Sturmian bounds for H₆⁵⁺ as a piece of the triangular lattice

Nuclei 1–6, each of charge 1, are fixed in the xy plane at (0,1), (1,0), (1,2), (2,1), (2,3) and (3,2), with x in units of 0.6 and y in units of 0.6√3. An electron in ℝ³, at distances r₁, …, r₆ from them, has H = −½Δ − 1/r₁ − … − 1/r₆ in atomic units. We enclose its ground energy E.

Bounds are rounded outwards (lower ones down, upper ones up), and the ratios Mv/v up for E's lower bound and down for its upper one. Gaps and percentages of −E come from the printed bounds.

The point group C₂h makes the sites within {1,6}, {2,5} and {3,4} equivalent. The table gives the distances Rᵢⱼ, the potential of the other charges Zⱼ, and ⟨H⟩ (rounded up) in each nucleus's own 1s orbital. Distances, overlaps and matrices are shown rounded, but used unrounded.
site | to 1 | to 2 | to 3 | to 4 | to 5 | to 6 | Σ Zⱼ/Rᵢⱼ | 1s energy
1 | 0 | 1.2 | 1.2 | 1.2 | 2.4 | 2.08 | 3.40 | −3.36
2 | 1.2 | 0 | 2.08 | 1.2 | 3.17 | 2.4 | 2.88 | −3.00
3 | 1.2 | 2.08 | 0 | 1.2 | 1.2 | 1.2 | 3.81 | −3.62
Site 3 gives E ≤ −3.62, and merging all 6 units of charge gives E ≥ −18.

In the inner product of −½Δ + k²/2, k/rᵢ = Σₙ Pᵢₙ/n, where Pᵢₙ projects on the n² Sturmians of shell n about site i (hydrogen orbitals, all with exponent k). So H ≥ −k²/2 exactly when K = Σ ZᵢPᵢₙ/n is at most k (Birman–Schwinger). Past shell N, replacing 1/n by 1/(N+1) raises K and gives a lower bound on E, while replacing it by 0 gives an upper bound. As Σₙ Pᵢₙ = 1, either leaves a finite matrix.

For N = 1, K ≤ 3 + ½Σ ZᵢPᵢ₁, and that sum's nonzero eigenvalues are those of Mᵢⱼ = S(Rᵢⱼ)Zⱼ, with the overlap S(R) = (1+kR)e^(−kR). For a positive v, the top one lies between the least and greatest (Mv)ᵢ/vᵢ (Collatz–Wielandt). At k = 3.7, S(1.2) = 0.064, S(2.08) = 0.0040, S(2.4) = 0.0014 and the rest are under 0.0005. Here are M, with its columns summed over equivalent sites, and a v:
M | 1,6 | 2,5 | 3,4 | v | Mv/v
1 | 1.004 | 0.066 | 0.128 | 1 | 1.198
2 | 0.066 | 1.000 | 0.068 | 1 | 1.134
3 | 0.128 | 0.068 | 1.064 | 1 | 1.261
So K ≤ 3 + 1.261/2 ≤ 3.7, and E ≥ −6.845.
For the upper bound, K ≥ Σ ZᵢPᵢ₁. At k = 2, S(1.2) = 0.308, S(2.08) = 0.081, S(2.4) = 0.048 and S(3.17) = 0.013. Here are M, with its columns summed over equivalent sites, and a v:
M | 1,6 | 2,5 | 3,4 | v | Mv/v
1 | 1.081 | 0.356 | 0.617 | 4 | 2.118
2 | 0.356 | 1.013 | 0.389 | 3 | 2.136
3 | 0.617 | 0.389 | 1.308 | 5 | 2.035
So K reaches 2.035 ≥ 2, and E ≤ −2.

More shells, with k tuned, give these bounds in interval arithmetic. Only functions invariant under C₂h are needed, as the ground state is positive.
N | functions | tail 6/(N+1) | lower | upper | gap/(−E) | time
1 | 3 | 3 | −6.53 | −2.08 | 101% | 20 ms
2 | 12 | 2 | −4.78 | −3.24 | 35% | 10 ms
3 | 30 | 3/2 | −4.50 | −3.98 | 12% | 10 ms
4 | 60 | 6/5 | −4.44 | −4.28 | 3.6% | 20 ms
6 | 168 | 6/7 | −4.416 | −4.387 | 0.66% | 40 ms
8 | 360 | 2/3 | −4.411 | −4.399 | 0.27% | 0.1 s
12 | 1092 | 6/13 | −4.4078 | −4.4039 | 0.089% | 1.1 s
14 | 1680 | 2/5 | −4.4073 | −4.4047 | 0.059% | 2.7 s
From N = 8 to 14 the gap falls like N^−2.7. The upper bound passes site 3's −3.62 by N = 3. An uncertified Ritz calculation in 294 Gaussians gives −4.4063.

A cut only misprices the weight beyond it. Here, uncertified, are the N = 14 trial state's weights ⟨Pᵢₙ⟩ in percent, the Gaussians' ⟨1/rᵢ⟩ = −∂E/∂Zᵢ, and the same derivative of the N = 2 lower bound.
site | n=1 | 2 | 3 | 4 | 5 | n>5 | ⟨1/rᵢ⟩ | at N=2
1 | 18.2 | 34.7 | 31.3 | 11.3 | 2.5 | 2.0 | 0.936 | 1.14
2 | 5.8 | 19.2 | 32.7 | 25.4 | 10.4 | 6.5 | 0.673 | 0.927
3 | 35.6 | 40.4 | 19.2 | 2.9 | 0.9 | 1.0 | 1.19 | 1.36
So ⟨−½Δ⟩ ≈ −4.406 + 2×0.936 + 2×0.673 + 2×1.19 ≈ 1.2. Cutting only some sites from 8 shells to 2 drops the lower bound from −4.411 to −4.609 for {2,5} (4.5% of −E), −4.485 for {1,6} (1.7%) and −4.438 for {3,4} (0.61%).

Multiplying every length by t, at N = 8, with the nuclear repulsion U ≥ 10.09/t:
t | E | gap/(−E) | E + U at least
0.25 | [−10.3274, −10.3219] | 0.053% | 30.0
0.5 | [−7.0489, −7.0417] | 0.10% | 13.1
0.75 | [−5.4055, −5.3963] | 0.17% | 8.04
1 | [−4.411, −4.399] | 0.27% | 5.67
1.25 | [−3.741, −3.726] | 0.40% | 4.33
1.5 | [−3.257, −3.240] | 0.52% | 3.46
2 | [−2.606, −2.581] | 0.97% | 2.43
E rises with t (Lieb–Simon), so each row's lower bound holds out to the next, starting from −18 at t = 0. That keeps E + U above hydrogen's −0.5 for all t ≤ 2.